Ground state of 11 particles with the Riesz repulsion 1/r⁶ in a 3D harmonic trap

11 identical classical particles move in 3 dimensions, each with the energy U = ρ²/2 at distance ρ from the centre. Each of the 55 pairs adds v = 1/r⁶, with r the straight-line distance. Enclose the lowest energy E₀ over all configurations.

Bounds, including the cost of any other n, are rounded outwards (lower ones down, upper ones up). Gaps come from the printed bounds, and shares of the gap are rounded so that they add up.

The tangent in r² at r = 1.69 gives v ≥ 0.17168 − 0.045085r² (rounded outwards). As Σ_pairs r² ≤ 11 Σρ², each particle is left with U − 0.495935ρ² ≥ 0, and E₀ ≥ 9.44.

The best of 600 numerical descents (point group D4d), with its particles grouped by ρ, and with distances and energies from the unrounded positions:
particles | ρ | nearest r | ΣU | Σv within
1 | 0 | 1.376 | 0 | 0
10 | 1.38 to 1.41 | 1.38 to 1.41 | 9.564 | 1.755
Pairs between rows add 1.433. The total, verified and rounded up, gives E₀ ≤ 12.752.

Let K(x, x′) = Σ_m K_m(ρ, ρ′) P_m(cos γ), with Legendre polynomials of the angle γ at the centre. If each K_m is a positive semidefinite form in a few functions of ρ, then Σ_ij K, with i = j included, is a sum of squares. Subtracting it and sharing the one-body terms among the pairs gives E₀ ≥ 55 min [v − 2K(x, x′) + W(x) + W(x′)] with W = [U − K(x, x)]/10. With functions adapted to the trial configuration above, a semidefinite program picks K at sampled positions, and the minimum is then bounded rigorously on small cells, and far out by the growth of U. Its dual, the relaxed optimum, is a pair distribution that no configuration need have. The table gives its (uncertified) particle count and mean ρ in zones cut midway between the rows above. Gaps are relative to 11a|v′(a)| = 9.56, with a = 1.38 the median nearest distance.
functions for m = 0, 1, … | relaxed optimum | lower bound | gap | seconds
3 1 1 | 0.82 at 0.16, 10.18 at 1.18 | 10.19 | 27% | 5.9
3 2 1 1 | 0.01 at 0.31, 10.99 at 1.2 | 11.43 | 14% | 6.0
4 2 2 1 1 1 | 0.71 at 0.12, 10.29 at 1.32 | 12.346 | 4.2% | 7.1
5 3 3 2 2 1 1 | 0.91 at ≈0, 10.09 at 1.37 | 12.645 | 1.1% | 7.2
5 4 3 3 2 2 2 1 1 0 1 | 0.94 at ≈0, 10.06 at 1.37 | 12.654 | 1.0% | 7.8

A harmonic costs nothing on a thin shell where its own sum vanishes. On the trial's largest row, the unrounded angles give Σ_ij P_m(cos γ) = 0, 0.05, 0, 0.4, 25.72, 20.77, 1.62, 4.89, 4.21, 18.91 for m = 1 to 10. Of the best kernel's gap of 0.098 (with shares from unrounded values), 11% is the trial's Σ_ij K, led by m = 4 (7%). Passing from sampled positions to whole cells loses 5%, and the rest is pairs above the minimum.

The number n of particles with ρ < 0.6875 is 1 in the trial and 0.94 in the best kernel's relaxed optimum. Once n is fixed, pairs with two, one or no particles there can have separate minima. For n = 1 a new kernel gives 10 × 0.235759 + 45 × 0.228691 ≥ 12.648. One more kernel is made for n = 0 and one for n = 2 to 11 together (26 s in all), and each n takes the best bound from any kernel, the earlier ones included:
n | E, at least
0 | 12.764
1 | 12.654
2 | 12.896
3 | 13.239
4 to 11 | 13.592
Every ground state thus has n = 1, and any other n costs at least 0.012 more. In all, 12.654 ≤ E₀ ≤ 12.752, a gap of 1.0% against the tangent's 35%.